Exactly solvable pieces for the SU(3) Heisenberg model on a 1/6-depleted square lattice, J = (1, 1/2, 2/3, 3/4)

SU(3) spins, each with three colours, sit on an infinite square lattice with 1/6 of its sites removed. Its 2D cell has ten sites (A1, A2, B1, B2, C1 to C4, D1, D2), and C4(1,0) is C4 shifted by (1,0) cells. Each cell's 16 bonds form four symmetry classes:
class 1, J₁ = 1: A1–C3, A1–C4(1,0), A2–C1, A2–C2(−1,0) (making three-site paths)
class 2, J₂ = 1/2: B1–D1, B1–D2(1,−1), B2–D1(0,1), B2–D2 (making chains)
class 3, J₃ = 2/3: B1–C1, B1–C2, B2–C3, B2–C4 (making three-site paths)
class 4, J₄ = 3/4: A1–C1, A1–C2, A2–C3, A2–C4 (making three-site paths)
H = Σ J Pᵢⱼ counts each bond once, and Pᵢⱼ swaps two sites' colours. Bound the ground-state energy per site, e.

Decimal bounds are rounded outwards (lower ones down, upper ones up). Gaps and percentages come from the printed numbers.

Let pₖ be the mean of ⟨P⟩ over class k. The classes have 2/5, 2/5, 2/5 and 2/5 bonds per site, so e = (2/5)p₁ + (1/5)p₂ + (4/15)p₃ + (3/10)p₄. An operator inequality on a small piece, averaged over its symmetry copies, constrains p₁, p₂, p₃ and p₄ in any state. Minimizing e under such constraints gives a lower bound. A piece's sites are numbered as listed. The sum C of all swaps within a set equals Σ (column − row) over the boxes of its Young diagram, which has at most three rows, and subsets' diagrams combine by the Littlewood–Richardson rule. Diagrams are given by row lengths, in the order of the C terms.

Single bonds allow −1 ≤ p₁, p₂, p₃, p₄ ≤ 1, so e ≥ −7/6, with the optimum p = (−1, −1, −1, −1).

Stars.
(a) On the three-arm star {A1, C1, C3, C4(1,0)}, P₁₂+P₁₃+P₁₄ = C(1…4) − C(2…4) has minimum −2, at [2,1,1] [2,1] (C = −2, 0), and next −1, at [3,1] [3] (C = 2, 3). Its bonds 1–3, 1–4 (class 1) and 1–2 (class 4) give 2p₁ + p₄ ≥ −2, which the last optimum's −3 violates.
(b) The three-arm star {B1, C1, C2, D1} has the levels of (a). Its bonds 1–4 (class 2) and 1–2, 1–3 (class 3) give p₂ + 2p₃ ≥ −2, which the last optimum's −3 violates.
(c) On the four-arm star {A1, C1, C2, C3, C4(1,0)}, P₁₂+P₁₃+P₁₄+P₁₅ = C(1…5) − C(2…5) has minimum −2, at [2,2,1] [2,2] (C = −2, 0) and [3,1,1] [3,1] (C = 0, 2), and next −1, at [4,1] [4] (C = 5, 6). Its bonds 1–4, 1–5 (class 1) and 1–2, 1–3 (class 4) give 2p₁ + 2p₄ ≥ −2, which the last optimum's −4 violates.
(d) The four-arm star {B1, C1, C2, D1, D2(1,−1)} has the levels of (c). Its bonds 1–4, 1–5 (class 2) and 1–2, 1–3 (class 3) give 2p₂ + 2p₃ ≥ −2, which the last optimum's −4 violates.
By (a), (b), (c) and (d), e = (1/10)(2p₁ + p₄) + (1/15)(p₂ + 2p₃) + (1/10)(2p₁ + 2p₄) + (1/15)(2p₂ + 2p₃) ≥ −1/5 − 2/15 − 1/5 − 2/15 = −2/3, now at p = (−1, 0, −1, 0).

Complete multipartite pieces.
(e) On the square {A1, A2, C1, C3} (opposite corners first), P₁₃+P₁₄+P₂₃+P₂₄ = C(1…4) − C(3,4) − C(1,2) has minimum −2, at [2,1,1] [2] [1,1] (C = −2, 1, −1) and [2,2] [2] [2] (C = 0, 1, 1), up to swapping like groups of sites, and next 0, for example at [2,1,1] [1,1] [1,1] (C = −2, −1, −1). Its bonds 1–4, 2–3 (class 1) and 1–3, 2–4 (class 4) give 2p₁ + 2p₄ ≥ −2, which the last optimum's −2 just meets.
They gain nothing, as p = (−1, 0, −1, 0) still satisfies both inequalities kept for these pieces. The other is 2p₃ + 2p₄ ≥ −2, from equal weights on the square {A1, B1, C1, C2} (opposite corners first).

Trial states give upper bounds.
A group of n sites, antisymmetrized in n colours, has P = −1 inside. Between groups of n and m sites with s colours in common, ⟨P⟩ = s/(nm).
Colour {A1, C3, C4(1,0)} with 1,2,3, {A2, C1, C2(−1,0)} with 1,2,3, {B1, D1} with 1,2 and {B2, D2} with 1,3, and repeat in every cell. Then p₁ = −1, p₂ = (2 × (−1) + 2 × 1/4)/4 = −3/8, p₃ = 1/3 and p₄ = 1/3, so e ≤ −103/360 < −0.2861.
Random colours have e = 7/18, and the trial state gains 27/40 on that.

Each row keeps the pieces above it, except in the last column. Gaps run from the exact fractions above to the −103/360 of the trial state, relative to that gain.
pieces added | inequalities kept for these pieces (the strongest for each left side) | e ≥ | gap | e ≥ from these and single bonds
single bonds | 8 | −1.1667 | 130% | −1.1667
stars | 13 | −0.6667 | 56% | −0.6667
complete multipartite pieces | 2 | −0.6667 | 56% | −0.8667
The last column also rests on:
  for complete multipartite pieces, e = (1/10)p₁ + (1/5)p₂ + (4/15)p₃ + (3/20)(2p₁ + 2p₄) ≥ −1/10 − 1/5 − 4/15 − 3/10 = −13/15
Of the inequalities kept in all rows together, nine aren't printed above, as no bound in the table needs them.

So −0.6667 ≤ e ≤ −0.2861. The trial state leaves slack 1/3 in (a), 55/24 in (b), 2/3 in (c) and 23/12 in (d). Multiplied by 1/10, 1/15, 1/10 and 1/15, that is 8.8%, 40.1%, 17.5% and 33.6% of the gap of 137/360. With e ≤ −103/360, single bonds and the lettered inequalities force p₁ ≤ 0.702.

Varying J₄ alone also uses:
  2p₃ + 2p₄ ≥ −2, as above
The bound is then a broken line:
J₄ | optimal p | e ≥
0 to 7/6 | (−1, 0, −1, 0) | −2/3
7/6 to 2 | (0, −1, 0, −1) | −1/5 − (2/5)J₄